Is there a gap in a qutrit chain with the moves 01 ↔ 10 and 02 ↔ 11?

Each site of an infinite chain has the states |0⟩, |1⟩, |2⟩, and H = Σhᵢ, where hᵢ acts on 2 consecutive sites as P₁ + P₂ + P₃, with orthogonal projectors on
P₁: 2|01⟩ − 3|10⟩
P₂: 3|02⟩ − |11⟩
P₃: |12⟩
Bound Δ, the infimum of the positive spectrum over all finite defects and domain walls between zero-energy states.

All bounds are rounded outwards (lower ones down, upper ones up). The percentage width comes from the printed bounds, as does the percentage after “at least”, which is rounded down.

The moves conserve the count N(1) + 2N(2). Up to period 3, the repeating patterns on which no term acts are 0 and 2.

Upper bounds. H maps a finite defect in such patterns only to other shapes and positions of it, and any positive level among these is at least Δ (z is the Bloch phase per step, tried at ±1). A search of hundreds of defects for low levels gave these examples:
- …222 120 222… and …222 1211 222… form a closed class, which stays in place. On it 10H = [[19,−3], [−3,21]]. Here the lowest level is (20 − √10)/10 ≤ 1.684.
- …222 0 222… and …222 11 222… form a closed class, which stays in place. On it 10H = [[9,−3], [−3,11]]. Here the lowest level is (10 − √10)/10 ≤ 0.6838.
- …000 1 000… only hops, in steps of 1. On it 13H = 13 − 6z − 6z⁻¹. At z = 1 this is 1/13.

On 3 sites, h₁+h₂ splits the strings on which it acts into connected classes:
001 010 100: [[4,−6,0], [−6,13,−6], [0,−6,9]]/13, eigenvalues 0, 7/13, 19/13
002 011 020 101 110: [[117,−39,0,0,0], [−39,53,0,−60,0], [0,0,117,0,−39], [0,−60,0,130,−60], [0,0,−39,−60,103]]/130, characteristic polynomial x(8450x⁴ − 33800x³ + 48055x² − 28510x + 5823), eigenvalues 0, 0.447, 0.917, 1.08, 1.55
012 021 102 111: [[170,0,−60,0], [0,117,0,−39], [−60,0,207,−39], [0,−39,−39,26]]/130, characteristic polynomial 1300x⁴ − 5200x³ + 6577x² − 2754x + 81, eigenvalues 0.0318, 0.943, 1.06, 1.97
022 112: [[9,−3], [−3,11]]/10, characteristic polynomial 10x² − 20x + 9, eigenvalues (10 − √10)/10, (10 + √10)/10
120 (and 3 more with this spectrum): 1
201 210 (and 1 more with this spectrum): [[4,−6], [−6,9]]/13, eigenvalues 0, 1

Lower bounds. Let εₘ be the least nonzero level of m consecutive terms with open ends. Terms more than 1 apart commute, so their products are ≥ 0, and ‖h‖ ≤ 1. Squaring the block and adding its translates, as Knabe did, then gives Δ ≥ (mεₘ − 1)/(m − 1), which no length below makes positive. More flexibly, a semidefinite program makes Σᵢⱼhᵢhⱼ/(m − |i − j|) − γΣhᵢ/m + Y⊗1 − 1⊗Y ≥ 0 on the block, where Y acts on the excited states of m − 1 terms, within each class of strings that they connect. Over all translates Y cancels and only distant products are missing, so H² ≥ γH and Δ ≥ γ.
m | largest matrix | εₘ ≥ | in the class of | unknowns in Y | γ | seconds
2 | 5 | 0.0317 | 012 | 3 | fails (≈ −0.33) | 0.02
3 | 12 | 0.0214 | 0012 | 32 | 0.0746 | 0.1
4 | 30 | 0.0177 | 00012 | 227 | 0.0769230 | 0.3
5 | 76 | 0.0162 | 000012 | – | not run | 0.1
6 | 196 | 0.0155 | 0000012 | – | not run | 0.2

What mattered at m = 4. Each version of that inequality is limited by a worst block state (uncertified), whose products at distance 0, 1, … add up to about the best γ, in units of its energy. With Y = 0 it has ≈0, ≈0, 50, 50% of its energy on successive terms, whereas Y forces equal shares.
version | % of its energy in the leading parts of h | products by distance | γ
Y = 0 | P₁: 50, P₂: 34, P₃: 16 | 1.000, −1.291, ≈0, ≈0 | none
no products beyond distance 1 | P₁: 61, P₂: 21, P₃: 18 | 1.000, −1.004 | none
full | P₁: 100 | 1.0000, −0.9231, ≈0, ≈0 | 0.0769230

So 0.0769230 ≤ Δ ≤ 1/13, a width of under 0.001% of the upper bound. The level ε₆ ≤ 0.0156, with <1, 1, 2, 10, 50, 37% of its energy on successive terms, lies at least 79% below Δ: the ends put it inside the bulk gap.